Classical spins with Kitaev, off-diagonal and Dzyaloshinskii–Moriya terms on the lattice of corner-sharing octahedra, with J₁, K₁, Γ₁ and D₁

The infinite lattice of corner-sharing octahedra consists of the integer points (x, y, z) with exactly one odd coordinate, with metric R² = x² + y² + z². Each site has a classical unit vector S in three dimensions, and each pair of class 1 has the energy J₁ S·S′ + K₁ S_γS′_γ − Γ₁ n_αn_β(S_αS′_β + S_βS′_α) + D₁ n·(S×S′). For the separation (x, y, z) from S to S′, n is the shortest integer vector along it, γ is the axis on which n vanishes, and α, β are the axes on which n is not zero.

class | R² | example | pairs per site
1 | 2 | (1,0,0) to (0,1,0) | 4

Bound the ground-state energy per site, E₀, for (J₁, K₁, Γ₁, D₁) = (2, −5, −4, 6), (−5, −1, 5, 5), (−3, 6, −1, 1) and (−1, 2, −3, −1).

Decimal bounds, including those on singular values, are rounded outwards (lower ones down, upper ones up). Gaps come from the printed bounds.

The Luttinger–Tisza method relaxes |S| = 1 on every site to ⟨|S|²⟩ = 1 on average. The energy is then a quadratic form in Fourier modes, so E₀ ≥ min λ(k), where λ is the lowest eigenvalue of Λ = ½ Σ M e^(ik·r), summed over the separations r from one sublattice to another, with M the matrix of a bond S·MS′. Here k·r = ux + vy + wz, and the sublattices are those of (0,0,1), (0,1,0) and (1,0,0). The nonzero upper entries are
Λ(1x,2x) = 2J₁ cos v cos w + 2K₁ cos v cos w
Λ(1x,2y) = 2D₁ i cos v sin w
Λ(1x,2z) = −2D₁ i sin v cos w
Λ(1x,3x) = Λ(1z,3z) = 2J₁ cos u cos w
Λ(1x,3y) = 2D₁ i cos u sin w
Λ(1x,3z) = Λ(1z,3x) = 2Γ₁ sin u sin w
Λ(1y,2x) = −2D₁ i cos v sin w
Λ(1y,2y) = Λ(1z,2z) = 2J₁ cos v cos w
Λ(1y,2z) = Λ(1z,2y) = 2Γ₁ sin v sin w
Λ(1y,3x) = −2D₁ i cos u sin w
Λ(1y,3y) = 2J₁ cos u cos w + 2K₁ cos u cos w
Λ(1y,3z) = 2D₁ i sin u cos w
Λ(1z,2x) = 2D₁ i sin v cos w
Λ(1z,3y) = −2D₁ i sin u cos w
Λ(2x,3x) = Λ(2y,3y) = 2J₁ cos u cos v
Λ(2x,3y) = Λ(2y,3x) = 2Γ₁ sin u sin v
Λ(2x,3z) = −2D₁ i cos u sin v
Λ(2y,3z) = 2D₁ i sin u cos v
Λ(2z,3x) = 2D₁ i cos u sin v
Λ(2z,3y) = −2D₁ i sin u cos v
Λ(2z,3z) = 2J₁ cos u cos v + 2K₁ cos u cos v

Symmetric points of the zone, with some exact eigenvalues, are:
k₁ = (0°, 0°, 0°): −2J₁ − 2K₁ (×3), and six more
k₂ = (90°, 0°, 0°): −2J₁ − 2K₁, −2J₁ (×2), 0, 2J₁ + 2K₁, and four more
k₃ = (90°, 90°, 0°): −2D₁ (×2), −2Γ₁, 2Γ₁ (×2), 2D₁ (×2), and two more
k₄ = (90°, 90°, 90°): −2Γ₁ (×5), 2Γ₁ (×3), 4Γ₁

For (2, −5, −4, 6), the largest singular value of M is at most 9.346 in class 1, so term by term E₀ ≥ −4·9.346 ≥ −37.39.
In floating point, λ = −9.4031, −15.0880, −13.4356, −16 at the symmetric points. The least found is −16, at k₄. A grid of N steps along each reciprocal period misses at most B(2π/N)²/8, where B sums bounds on Λ's second derivatives in those phases. With B = 81/2, the grids N = 8, 64, 8192 (refined only where needed, in interval arithmetic) each have the least λ = −16, and so prove E₀ ≥ −19.2, −16.049, −16.0001, in 4 s.
Noncoplanar spins with periods (2,2,0), (2,0,2), (0,2,2), pointing along [1,0,0] at (1,0,0); [0,1,0] at (0,1,0); [0,0,1] at (0,0,1); [−1,0,0] at (3,0,0); [0,−1,0] at (2,1,0); [0,0,−1] at (2,0,1), have energies per site, coupling by coupling, of (0, 0, −16, 0) and E = −16. So −16.0001 ≤ E₀ ≤ −16. Relative to the size of the upper bound, the gaps were 134% (terms) and 0.00063% (Luttinger–Tisza, all from the grid and rounding).

For (−5, −1, 5, 5), the largest singular value of M is at most 10.682 in class 1, so term by term E₀ ≥ −4·10.682 ≥ −42.73.
Here λ = −21.3623, −20, −20, −10 at the symmetric points. The least found is −28.1635, at k = (31°, 31°, 31°). With B = 93/2, the grids N = 8, 64, 8192 have the least λ = −27.6764, −28.1635, −28.1635, and so prove E₀ ≥ −31.3, −28.220, −28.1636, in 8 s. The eigenvector there is elliptical, with axis ratio 0.90 on the first sublattice.
Coplanar spins at azimuth k·r + φ on the site at r (one φ for each sublattice), with k = (−28.8°, 28.8°, 28.8°), φ = (0°, 0°, 0°), all at polar angle 90° (as whenever none is given), turning right-handedly about (1,−1,−1) and averaged over a common phase, have energies (−15.35827, −1.02388, −1.54724, −9.74946) and E ≤ −27.6788. So −28.1636 ≤ E₀ ≤ −27.6788. The gaps were 54% (terms) and 1.8% (Luttinger–Tisza).

For (−3, 6, −1, 1), the largest singular value of M is 5 in class 1, so term by term E₀ ≥ −4·5 = −20.
Here λ = −6, −7.1231, −2, −4 at the symmetric points. The least found is −7.1231, at k₂. With B = 15, the grids N = 8, 64, 8192 each have the least λ = −7.1231, and so prove E₀ ≥ −8.3, −7.142, −7.1232, in 6 s.
Noncoplanar spins, optimized in the 12-site cell with periods (2,0,0), (0,4,0), (0,0,4) (directions not listed), have energies (−4.861161, 0, 0, −2.136236) and E ≤ −6.9973. So −7.1232 ≤ E₀ ≤ −6.9973. The gaps were 186% (terms) and 1.8% (Luttinger–Tisza).

For (−1, 2, −3, −1), the largest singular value of M is at most 4.562 in class 1, so term by term E₀ ≥ −4·4.562 ≥ −18.25.
Here λ = −2, −4, −6, −12 at the symmetric points. The least found is −12, at k₄. With B = 15, the grids N = 8, 64, 8192 each have the least λ = −12, and so prove E₀ ≥ −13.2, −12.019, −12.0001, in 0.5 s.
Noncoplanar spins with periods (2,2,0), (2,0,2), (0,2,2), pointing along [−1,0,0] at (1,0,0); [0,−1,0] at (0,1,0); [0,0,−1] at (0,0,1); [1,0,0] at (3,0,0); [0,1,0] at (2,1,0); [0,0,1] at (2,0,1), have energies (0, 0, −12, 0) and E = −12. So −12.0001 ≤ E₀ ≤ −12. The gaps were 52% (terms) and 0.00083% (Luttinger–Tisza, all from the grid and rounding).